Size consistency of a 2-RDM bound: 3 electrons in 3 orbitals of the radical cation of 1,1-difluoroethane, far from a copy

A. C₂H₄F₂⁺, the radical cation of 1,1-difluoroethane (SMILES CC(F)F, with its heavy atoms numbered from the left). Bond lengths in Å: C1–C2 1.51; C2–H8 1.15. We keep 3 electrons in 3 localized ROHF/6-31G* orbitals of the doublet, and freeze the other 30. Filled in the mean field: 1 = σ(C1–C2–H8). Half filled: 2 = σ′(C1–C2–H8). Empty: 3 = σ*(C1–C2).

B is a copy of A, with orbitals 4, 5 and 6.

H = Σ h_pq E_pq + ½ Σ (pq|rs)(E_pq E_rs − δ_qr E_ps), where E_pq = a_p†a_q + b_p†b_q, and a and b annihilate up and down electrons. Our bounds are for this finite model, defined by these rounded integrals, with h_pq = h_qp, (pq|rs) = (qp|rs) = (rs|pq) and all others zero. All energies are in millihartree.
h11 = −2243, h22 = −1680, h33 = −1109, h44 = −2243, h55 = −1680, h66 = −1109, h12 = 18, h13 = 117, h23 = 44, h45 = 18, h46 = 117, h56 = 44
(11|11) = 639, (11|22) = 485, (11|33) = 541, (22|22) = 437, (22|33) = 440, (33|33) = 613, (44|44) = 639, (44|55) = 485, (44|66) = 541, (55|55) = 437, (55|66) = 440, (66|66) = 613
(12|12) = 113, (13|13) = 85, (23|23) = 62, (45|45) = 113, (46|46) = 85, (56|56) = 62
(11|13) = −74, (11|23) = −14, (22|12) = −18, (22|13) = −30, (22|23) = −17, (33|12) = 94, (33|13) = −17, (33|23) = 19, (44|46) = −74, (44|56) = −14, (55|45) = −18, (55|46) = −30, (55|56) = −17, (66|45) = 94, (66|46) = −17, (66|56) = 19
(12|13) = 17, (12|23) = 24, (13|23) = 57, (45|46) = 17, (45|56) = 24, (46|56) = 57

A and B are so far apart that they don't interact, but we treat them as one system, with one electron removed, so N = 5. Does the error of a lower bound add over the two, and how cheaply can we bound the energy E of the lowest doublet to within 1, using no density matrix that covers a whole molecule? The variational 2-RDM (two-electron reduced density matrix) lower bound, or bootstrap, is a semidefinite program. Its unknowns are the one- and two-body moments (expectation values), and it minimizes ⟨H⟩ under conditions that the true state meets. The moments that it finds, the minimizer, need not be those of any state. They can be taken real, and averaged over spin rotations, the changes of orbitals' signs that leave H unchanged and a common phase of A's orbitals. For an open shell, averaging over rotations makes the program smaller but the bound weaker. We start with the sum rules ⟨N⟩ = 5, ⟨E_pq N⟩ = 5⟨E_pq⟩ and ⟨S²⟩ = ¾, and with ⟨O†O⟩ ≥ 0 for every O that removes two electrons (the P condition), adds two (Q) or moves one (G). At each step we try further conditions, going on to larger ones, up to a limit, if none gains much. We shortlist them by their results, and from that list keep the cheapest that meets the target, or else the cheapest that gains at least two thirds as much as the best.

For orbital 1, say, α1 = a1†a1, β1 = b1†b1, α1′ = 1 − α1, n1 = E11, m1 = 2 − n1, q1 = n1 − 1, S1 is its spin, and z1, s1 and d1 project on zero, single and double occupation. A configuration lists the number of electrons in each orbital. The upper bound comes from a trial state, here an equal mixture of the two degenerate lowest doublet eigenvectors, at −8542.86. Its main configurations, with their weights rounded down, are 210200 48.9%, 200210 48.9%, 020210 0.65%, 210020 0.65%, 101210 0.09%, 210101 0.09%. Numbers are computed in floating point unless they are called proved. Proved bounds are rounded outwards. Unproved energies and gains can be off by 1 in their last digit, as we round them so that they add up. Working uses the printed numbers, an expectation value given without working uses the unrounded moments, and a 0 may be a small number rounded.

The best way to share the electrons is A with 2 electrons and spin 0, at −3866.41, and B with 3 electrons and spin ½, at −4676.45, or the reverse. On each alone, P, Q and G leave gaps of 0.00 and 0.09, which add up to 0.09. H has no terms that link A and B, so equally good minimizers can differ in the moments that do, and a difference or violation there may cost no energy.

Step 1. P, Q and G give −8572.13, which leaves a gap of 29.27. We show a few of the moments, rounded, in units of 10⁻³. We mostly pick ones that differ a lot from the trial state's, or that a test below depends on.
moment | meaning | trial state | minimizer
m1 | holes in σ(C1–C2–H8) of A | 19 | 83
s5 | σ′(C1–C2–H8) of B singly occupied | 500 | 546
m4n6 | holes in σ(C1–C2–H8) of B times electrons in σ*(C1–C2) of B | 8 | 46
m4q5 | holes in σ(C1–C2–H8) of B times excess electrons in σ′(C1–C2–H8) of B | 11 | 80
n3q5 | electrons in σ*(C1–C2) of A times excess electrons in σ′(C1–C2–H8) of B | −3 | 23
S2·S5 | spin correlation of σ′(C1–C2–H8) of A and σ′(C1–C2–H8) of B | 0 | −53
E31² | a pair from σ(C1–C2–H8) of A to σ*(C1–C2) of A | −71 | −156
Against the trial state, the minimizer changes the terms of H that move no electrons by −1.5. Among the others, it saves most on moving a pair from σ(C1–C2–H8) of A to σ*(C1–C2) of A (−7.2), then a pair from σ(C1–C2–H8) of B to σ*(C1–C2) of B (−7.2), then a pair from σ(C1–C2–H8) of A to σ′(C1–C2–H8) of A (−4.8).

From the trial state to the minimizer, A's mean number of electrons goes 2.5000 → 2.5000, its variance 0.2500 → 0.0740 and its squared spin 0.3750 → 0.4396. A's energy changes by −14.636, and B's by −14.636.

At each step we separately build a bound on each molecule's own energy, and may reserve a numbered test for one of them, even if other kinds of test promise more. To find the other numbered tests, we scan thousands of simple inequalities at the minimizer, and pick a few that it breaks, favouring short ones with a large estimated gain. For contrast, we sometimes add one that it meets.

(1) An orbital that is empty or doubly occupied acts as a spin ½ (Anderson's pseudospin), which adding a pair flips. W = ¼[(n3 − 1)(n5 − 1) + (E35² + E53²)] is a product of the pseudospins of σ*(C1–C2) of A and σ′(C1–C2–H8) of B. It is ¼ or −¾ if neither is singly occupied, and otherwise 0. So W ≤ ¼(1 − s5).
⟨¼(1 − s5) − W⟩ = ⟨¼ + ¼ q5 − ¼ s5 − ¼ n3q5 − ½ E35²⟩ = 250 + ¼(−441) − ¼(546) − ¼(23) − ½(0) = −2.5, which is impossible. The trial state gives 4.2.

(2) X = m4 − q5 − n6, or 3 less the electrons in molecule B, takes integer values, so X² ≥ X.
⟨X⟩ = ⟨m4 − q5 − n6⟩ = 83 − (−441) − 23 = 501
⟨X²⟩ = ⟨1 + m4 + n6 + 2 z4 − s5 + 2 d6 − 2 m4q5 − 2 m4n6 + 2 q5n6⟩ = 1000 + 83 + 23 + 2(20) − 546 + 2(11) − 2(80) − 2(46) + 2(−22) = 326
⟨½X(X − 1)⟩ = ½(326) − ½(501) = −87.5, which is impossible. The trial state gives 0.

(3) Let F be the part of H on molecule B.
Diagonalizing it for each number of electrons and spin that can occur there, and rounding down to eighths, shows that F is at least: (0, 0) 0, (1, ½) −2255.375, (2, 0) −3866.5, (2, 1) −3554.875, (3, ½) −4676.5, (3, 3/2) −3826, (4, 0) −5069.75, (4, 1) −4434.625, (5, ½) −4353.25, (6, 0) −3031.
With X = n4 + n5 + n6 − 2, it follows that F ≥ L = −3866.5 − 810 X. This is a subsystem constraint.
As plain numbers, the minimizer has ⟨F⟩ = −4286.06 and ⟨X⟩ = 0.5, so ⟨F − L⟩ = −4286.06 + 3866.5 + 810(0.5) = −14.56, which is impossible. The trial state gives 0.07.

Erdahl's T1 condition is ⟨O†O + OO†⟩ ≥ 0 for any sum O of products of three annihilators. The three-body terms cancel. T2 is like T1, but for products of a creator followed by two annihilators. Braces limit O to some orbitals. Three sets in braces give the orbitals for each of O's three factors. Doublet or quartet limits O to that spin. We can ask that a few orbitals have a positive reduced density matrix, with only the electron numbers and spins that the other orbitals can complete. Its higher moments are new unknowns, shared with any other condition on those orbitals.
A condition's cost is its number of Lagrange multipliers: one for an equation or inequality, and r(r + 1)/2 for each spin block with r rows, which makes 2034 for P, Q and G. Its least eigenvalue is that of its matrix at the current minimizer, in the moments' units, with a row for each distinct product of operators. Its gain is the rise in the bound when we add it and solve again. A density matrix has a row for each allowed state. Higher moments are chosen to make the least eigenvalue as large as possible, even where kept conditions share them.
We usually include T1 or T2 on one whole molecule, drawn at random. To search for good orbitals for another condition, we estimate the gains of many choices, solve with up to three of the most promising, and list the best. Other candidates may just take the orbitals of a numbered test. In all we solve with 17 conditions, and list 10.
condition | cost | least eigenvalue | gain
(3) alone | 1 | – | 14.39
(2) alone | 1 | – | 25.10
density matrix of {3,5} | 15 | −1.1 | 0.06
(1) for every choice of orbitals | 30 | – | 0.07
T1 on {4,5,6} | 37 | −35 | 24.27
T1 on {1,2,3} | 37 | −35 | 24.27
doublet T2 on {1,2}†{6}{4,5,6} | 55 | −12 | 0.74
density matrix of {3,4,5} | 104 | −2.2 | 7.61
density matrices of {2,4,6} and {3,4,5} | 208 | −2.2 | 9.59
T1 on {1,2,3,5} | 220 | −35 | 24.27
We keep (2) alone, and the gap falls to 4.17.

Step 2. The unit is now 10⁻⁴.
moment | meaning | trial state | minimizer
m1m4 | holes in σ(C1–C2–H8) of A times holes in σ(C1–C2–H8) of B | 2 | 283
m1n3 | holes in σ(C1–C2–H8) of A times electrons in σ*(C1–C2) of A | 78 | 150
m1q2 | holes in σ(C1–C2–H8) of A times excess electrons in σ′(C1–C2–H8) of A | 110 | 151
S2·S5 | spin correlation of σ′(C1–C2–H8) of A and σ′(C1–C2–H8) of B | 0 | 72
E31 | an electron from σ(C1–C2–H8) of A to σ*(C1–C2) of A | −285 | −296

A's mean number of electrons goes 2.5000 → 2.5000, its variance 0.2500 → 0.2500 and its squared spin 0.3750 → 0.3643. A's energy changes by −2.087, and B's by −2.087.

(4) X = α2 + α3 − α1′ takes integer values, so X(X − 1) ≥ 0.
⟨½X(X − 1)⟩ = ⟨α1′ − α1′α2 − α1′α3 + α2α3⟩ = 97 − 87 − 39 + 11 = −18, which is impossible. The trial state gives 0.

(5) While σ′(C1–C2–H8) of B holds one electron, the other orbitals have spin 0 or 1, to make ½ in all. Then S5·S = ½(S² + S5² − (S − S5)²) is ¾ or −¼. So S5·S ≤ ¾ s5.
⟨S5·S⟩ = ⟨¾ s5 + S1·S5 + S2·S5 + S3·S5 + S4·S5 + S5·S6⟩ = ¾(4848) + 1 + 72 + 17 + (−2) + (−1) = 3723
⟨¾ s5 − S5·S⟩ = ¾(4848) − 3723 = −87, which is impossible. The trial state gives 8.9.

The Brillouin conditions are ⟨[H, E_pq]⟩ = 0, which holds in any eigenstate.
We solve with 15 conditions, and list 9.
condition | cost | least eigenvalue | gain
(4) alone | 1 | – | 0.24
(5) for every choice of orbitals | 6 | – | 0.37
Brillouin conditions | 15 | – | 0.00
(4) for every choice of orbitals | 20 | – | 0.48
T1 on {1,2}{1,3}{1,2,5} | 101 | −77 | 1.41
density matrix of {2,4,6} | 104 | −1.9 | 0.22
T1 on {1,2,3,5} | 220 | −79 | 1.56
doublet T2 on {4,5,6}†{4,5}{4,5,6} | 300 | −29 | 0.79
T2 on {4,5,6} | 423 | −30 | 1.44
We keep T1 on {1,2}{1,3}{1,2,5}, and the gap falls to 2.76.

Step 3. The unit is now 10⁻⁵.
moment | meaning | trial state | minimizer
m4 | holes in σ(C1–C2–H8) of B | 1866 | 1638
q5 | excess electrons in σ′(C1–C2–H8) of B | −48650 | −37771
s2 | σ′(C1–C2–H8) of A singly occupied | 49997 | 38740
S2·S4 | spin correlation of σ′(C1–C2–H8) of A and σ(C1–C2–H8) of B | 0 | 226
E21² | a pair from σ(C1–C2–H8) of A to σ′(C1–C2–H8) of A | −11400 | −14383

A's mean number of electrons goes 2.5000 → 2.3856, its variance 0.2500 → 0.2369 and its squared spin 0.3750 → 0.2892. A's energy changes by +92.14, and B's by −94.90.

(6) This tests the amplitude for moving two electrons from σ(C1–C2–H8) of B and σ′(C1–C2–H8) of B to σ*(C1–C2) of B with the T2 operators u = b4†a4a6, v = b5†a4a6, w = b5†a4a5 and x = b6†a4a5, writing (u,v) for ⟨u†v + vu†⟩.
(u,u) = ⟨α4β4′α6 + α4′β4α6′⟩ = ⟨α4′ − α4′β4′ − α4′α6 + β4′α6⟩ = 819 − 776 − 401 + 388 = 30
(v,v) = ⟨α4β5′α6 + α4′β5α6′⟩ = ⟨α6 + α4′β5 − α4′α6 − β5α6⟩ = 427 + 700 − 401 − 122 = 604
(w,w) = ⟨α4α5β5′ + α4′α5′β5⟩ = ⟨α5 − α4′α5 + α4′β5 − α5β5⟩ = 31114 − 715 + 700 − 1151 = 29948
(x,x) = ⟨α4α5β6′ + α4′α5′β6⟩ = ⟨α5 − α4′α5 + α4′β6 − α5β6⟩ = 31114 − 715 + 388 − 122 = 30665
(u,v) = ⟨b5†b4α4′ − b5†b4α6⟩ = 82 − (−37) = 119
(u,w) = ⟨−a6†b5†b4a5⟩ = 1431
(u,x) = ⟨−a6†b6†b4a5⟩ = 1592
(v,w) = ⟨a6†a5 − a6†a5α4′ − a6†a5β5⟩ = 489 − 145 − 12 = 332
(v,x) = ⟨−a6†b6†b5a5⟩ = −37
(w,x) = ⟨b6†b5α4′ − b6†b5α5⟩ = 100 − 12 = 88
For O = 20u − 3v − w − x, (O,O) = 400(30) + 9(604) + 29948 + 30665 − 120(119) − 40(1431) − 40(1592) + 6(332) + 6(−37) + 2(88) = −55205, which is impossible. The trial state gives 19420.

(7) The spin of σ*(C1–C2) of A can't pair fully with σ(C1–C2–H8) of A and σ′(C1–C2–H8) of A at once. They have spin j ≤ 1, and its product with a spin ½ is at least −(j + 1)/2. So S3·(S1 + S2) ≥ −s3.
⟨s3 + S1·S3 + S2·S3⟩ = 138 + (−74) + (−45) = 19, so it holds. The trial state gives 60.

(8) The spin of σ′(C1–C2–H8) of A can couple to σ(C1–C2–H8) of B only while that holds one electron, and S2·S4 is −¾ in a singlet and ¼ in a triplet. So S2·S4 ≤ ¼ s4.
⟨¼ s4 − S2·S4⟩ = ¼(86) − 226 = −204.5, which is impossible. The trial state gives 67. Mixing in 204.5/271.5 ≈ 75% of the trial state would repair it, so alone it can close at most that much of the gap.

T2′ extends T2 by letting each of its two squares add its own single annihilators, on any of the same orbitals, to O. A triangle inequality says that the probabilities of an occupation pattern on three spin orbitals and of its opposite have a nonnegative sum.
We solve with 15 conditions, and list 11.
condition | cost | least eigenvalue | gain
(8) alone | 1 | – | 0.01
(7) alone | 1 | – | 0.00
density matrix of {2,4} | 15 | −102 | 0.01
T1 on {4,5}{4,5}{4,6} | 22 | −320 | 1.55
T2 on {4,5,6}†{4}{5,6} | 99 | −142 | 0.66
T1 on {1,2,3,5} | 220 | −54 | 0.15
T1 on {2,4,5,6} | 220 | −375 | 1.68
T2′ on {4,5}†{5,6}{4,5,6} | 274 | −282 | 1.07
doublet T2 on {4,5,6}†{4,5}{4,5,6} | 300 | −303 | 0.86
T2 on {1,2,3} | 423 | −98 | 0.46
all triangle inequalities | 440 | −183 | 0.29
The last addition has cut the gain of T1 on {1,2,3,5} from 1.56 to 0.15. We keep T1 on {4,5}{4,5}{4,6}, and the gap falls to 1.21.

Step 4. The unit is now 10⁻⁴.
moment | meaning | trial state | minimizer
z4 | σ(C1–C2–H8) of B empty | 80 | 89
m1m4 | holes in σ(C1–C2–H8) of A times holes in σ(C1–C2–H8) of B | 2 | 76
m1n6 | holes in σ(C1–C2–H8) of A times electrons in σ*(C1–C2) of B | 1 | 59
E21² | a pair from σ(C1–C2–H8) of A to σ′(C1–C2–H8) of A | −1140 | −1189
E54² | a pair from σ(C1–C2–H8) of B to σ′(C1–C2–H8) of B | −1140 | −1189
Against the trial state, the minimizer changes the terms of H that move no electrons by +1.23. Among the others, it saves most on moving a pair from σ(C1–C2–H8) of A to σ′(C1–C2–H8) of A (−0.55), then a pair from σ(C1–C2–H8) of B to σ′(C1–C2–H8) of B (−0.55), then a pair from σ(C1–C2–H8) of A to σ*(C1–C2) of A (−0.35).

A's mean number of electrons goes 2.5000 → 2.5000, its variance 0.2500 → 0.2500 and its squared spin 0.3750 → 0.3750. A's energy changes by −0.604, and B's by −0.604.

(9) This tests the amplitude for moving two electrons from σ(C1–C2–H8) of B and σ′(C1–C2–H8) of B to σ*(C1–C2) of B with the T2 operators u = b4†a4a5, v = b4†a4a6, w = b6†a5a6 and x = b6†a4a5.
(u,u) = ⟨α4β4′α5 + α4′β4α5′⟩ = ⟨α4′ − α4′β4′ − α4′α5 + β4′α5⟩ = 96 − 89 − 76 + 72 = 3
(v,v) = ⟨α4β4′α6 + α4′β4α6′⟩ = ⟨α4′ − α4′β4′ − α4′α6 + β4′α6⟩ = 96 − 89 − 24 + 20 = 3
(w,w) = ⟨α5α6β6′ + α5′α6′β6⟩ = ⟨β6 + α5α6 − α5β6 − α6β6⟩ = 28 + 5 − 8 − 22 = 3
(x,x) = ⟨α4α5β6′ + α4′α5′β6⟩ = ⟨α5 − α4′α5 + α4′β6 − α5β6⟩ = 2568 − 76 + 20 − 8 = 2504
(u,v) = ⟨−a6†a5α4′ + a6†a5β4′⟩ = −6 + 2 = −4
(u,w) = ⟨a4†b6†b4a6⟩ = 4
(u,x) = ⟨b6†b4α4′ − b6†b4α5⟩ = 6 − (−45) = 51
(v,w) = ⟨−a4†b6†b4a5⟩ = −4
(v,x) = ⟨−a6†b6†b4a5⟩ = 94
(w,x) = ⟨−a6†a4α5 + a6†a4β6⟩ = −35 + 5 = −30
For O = 17u + 17v − 5w − x, (O,O) = 289(3) + 289(3) + 25(3) + 2504 + 578(−4) − 170(4) − 34(51) − 170(−4) − 34(94) + 10(−30) = −3229, which is impossible. The trial state gives 731. So alone it can close at most 3229/3960 ≈ 82% of the gap.

(10) Let T = S1 + S2 + S3 + S6, the spin of σ(C1–C2–H8) of A, σ′(C1–C2–H8) of A, σ*(C1–C2) of A and σ*(C1–C2) of B, and X = s2 − s1 − s3 − s6. If just 2 is singly occupied, X = 1 and a spin is left over, so T² ≥ ¾. Otherwise X ≤ 0. So T² ≥ ¾X.
⟨T² − ¾X⟩ = ⟨(3/2) s1 + (3/2) s3 + (3/2) s6 + 2 S1·S2 + 2 S1·S3 + 2 S1·S6 + 2 S2·S3 + 2 S2·S6 + 2 S3·S6⟩ = (3/2)(13) + (3/2)(12) + (3/2)(12) + 2(−6) + 2(−5) + 2(0) + 2(−5) + 2(−8) + 2(0) = 7.5, so it holds. The trial state gives 52.

(11) Let F be the part of H on molecule B.
Diagonalizing it for each number of electrons and spin that can occur there shows that F is at least: (0, 0) 0, (1, ½) −2255.375, (2, 0) −3866.5, (2, 1) −3554.875, (3, ½) −4676.5, (3, 3/2) −3826, (4, 0) −5069.75, (4, 1) −4434.625, (5, ½) −4353.25, (6, 0) −3031.
With X = n4 + n5 + n6 − 3 and T = S4 + S5 + S6, it follows that F ≥ L = −4772.5 − 602 X + 304 X² + 128 T².
As plain numbers, the minimizer has ⟨F⟩ = −4272.03, ⟨X⟩ = −0.5, ⟨X²⟩ = 0.5 and ⟨T²⟩ = 0.375, so ⟨F − L⟩ = −4272.03 + 4772.5 + 602(−0.5) − 304(0.5) − 128(0.375) = −0.53, which is impossible. The trial state gives 0.07.

We solve with 11 conditions, and list 8.
condition | cost | least eigenvalue | gain
(11) alone | 1 | – | 0.52
(9) alone | 1 | – | 0.16
(9) with any coefficients | 10 | −5.6 | 0.18
T1 on {1,2,3} | 37 | −4.8 | 0.13
density matrix of {2,4,5} | 104 | −0.96 | 0.18
T2′ on {1,2,3}†{1}{2,3} | 192 | −7.4 | 0.25
density matrices of {1,3,5} and {2,4,6} | 208 | −0.41 | 0.00
T2 on {1,2,3} | 423 | −12 | 0.51
We keep (11) alone, and the gap falls to 0.69.

In place of our additions, the density matrices of {1,2,3} and {4,5,6} would treat each molecule exactly, cost 208 and leave 0.00. Since H conserves A's number of electrons, we could also fix it with further sum rules, and take the least of the bounds for all possible numbers. For those nearest the trial state's, P, Q and G alone then give −7324.98 for 1, −8542.94 for 2, −8542.94 for 3 and −7324.98 for 4.

Our four additions cost 125, and meet the target. Leaving out each addition in turn would lose 0.63, 1.59, 1.96 and 0.52. For comparison, P, Q and G would leave 0.97 with all of T1 at a cost of 2695, or 23.65 with all of T2′ at a cost of 30201.

For the member of the multiplet with Sz = S, which S₊ annihilates, instead of the average over rotations, P, Q and G alone would cost 5772 and leave an energy gap of 12.20.

For the conditions that we kept, the Lagrange multipliers write H as a constant plus terms with nonnegative expectation values (a sum-of-squares certificate, too long to print). Rounding them and the trial state, checking in exact arithmetic and rounding the result outwards proves −8543.55 ≤ E ≤ −8542.85.
Evaluating the certificate in the trial state shows where the remaining gap is, rounded so as to add up: 0.08 in P, 0.36 in G, 0.18 in T1 on {1,2}{1,3}{1,2,5} and 0.07 in (11). The other conditions have under 0.01 each.